Two strictly correlated electrons in a spherical harmonic dot

In continuous three-dimensional space, two electrons have the angle-averaged density ρ of oscillator orbitals of unit length. By radial nodes and angular momentum, the occupations are 1 in (0, 0) and 1 in (1, 1). Pairs at distance d repel with w = 1/d. V is the least mean repulsion of any plan, a joint distribution of the two positions with density ρ.

Bounds on the repulsion are rounded outwards (lower ones down, upper ones up). Percentages come from the printed numbers, and the most that a wavefunction can save is rounded up.

The distance is at most r₁ + r₂, with equality on opposite sides of the centre. Its mean is therefore at most ∫rρ ≈ 1·1.128 + 1·1.956 = 3.084, and as w is falling and convex, V ≥ w(∫rρ) ≥ 0.324. Placing the second electron at −r₁ gives V ≤ ∫ρ/(4r) ≤ 0.452. Convexity also makes it best to match small radii with large ones, since swapping partners brings two distances closer together whenever one pair has both larger radii. With N(r) the mean number within r, the optimal plan has N(r₁) = t and N(r₂) = 2 − t, for t uniform in (0, 1). The two radii meet at r = 1.32.

To bound its energy, cut t into K equal slices. Since w is convex, a pair's mean repulsion in a slice is at least w at its mean distance (Jensen), and at most the chord of w there, drawn across all distances that the positions' ranges allow (w at the least, if they are unbounded). For K = 5, with the chords from unrounded radii:
t | inner radius | outer radius | mean distance | repulsion ≥ | ≤
0 to 0.2 | 0 to 0.637 | 2.67 to ∞ | 0.4764 + 2.966 | 0.2904 | 0.3744
0.2 to 0.4 | 0.637 to 0.821 | 2.36 to 2.67 | 0.7340 + 2.509 | 0.3083 | 0.3102
0.4 to 0.6 | 0.821 to 0.975 | 2.07 to 2.36 | 0.8989 + 2.221 | 0.3205 | 0.3222
0.6 to 0.8 | 0.975 to 1.13 | 1.65 to 2.07 | 1.051 + 1.880 | 0.3411 | 0.3445
0.8 to 1 | 1.13 to 1.32 | 1.32 to 1.65 | 1.219 + 1.465 | 0.3725 | 0.3761

Averaging over the slices, with the last upper bound standing for V in gap/V:
K | V ≥ | V ≤ | gap/V | time
1 | 0.324 | 0.758 | 133% | <0.01 s
2 | 0.325 | 0.410 | 26% | <0.01 s
5 | 0.32656 | 0.34548 | 5.8% | 0.02 s
20 | 0.32674 | 0.32928 | 0.78% | 0.06 s
100 | 0.326764 | 0.327052 | 0.088% | 0.3 s
500 | 0.326767 | 0.326804 | 0.011% | 1 s

The dual certificate is the Kantorovich potential u, with u′(r) = w′(r + f), where f is the partner's radius, and u(∞) = 0. Then u(r₁) + u(r₂) − w(d) is greatest on the plan, where it equals 0.630, so V = ∫ρu − 0.630. Uncertified values:
r | N(r) | f | w(r + f) | u(r) | u(f)
0.24 | 0.011 | 3.45 | 0.271 | 0.615 | 0.286
0.4 | 0.050 | 3.094 | 0.286 | 0.603 | 0.313
0.58 | 0.152 | 2.77 | 0.299 | 0.587 | 0.341
0.74 | 0.304 | 2.50 | 0.309 | 0.573 | 0.366
0.86 | 0.449 | 2.29 | 0.317 | 0.561 | 0.386
0.97 | 0.594 | 2.08 | 0.328 | 0.550 | 0.408
1.1 | 0.763 | 1.74 | 0.352 | 0.535 | 0.447
1.2 | 0.882 | 1.48 | 0.373 | 0.522 | 0.481
1.4 | 1.064 | 1.25 | 0.377 | 0.493 | 0.514
1.9 | 1.305 | 1.05 | 0.339 | 0.428 | 0.541
2.4 | 1.627 | 0.799 | 0.313 | 0.376 | 0.567
2.8 | 1.862 | 0.561 | 0.298 | 0.338 | 0.589

Two independent electrons with this density would repel by half the Hartree energy, 0.5991. Keeping one inside r = 1.32 and one outside, at random angles, gives the outer one's ⟨1/r⟩ = 0.4818, which gains 43% of the possible saving. No wavefunction with this density can save more than 45.5% of the 0.5991.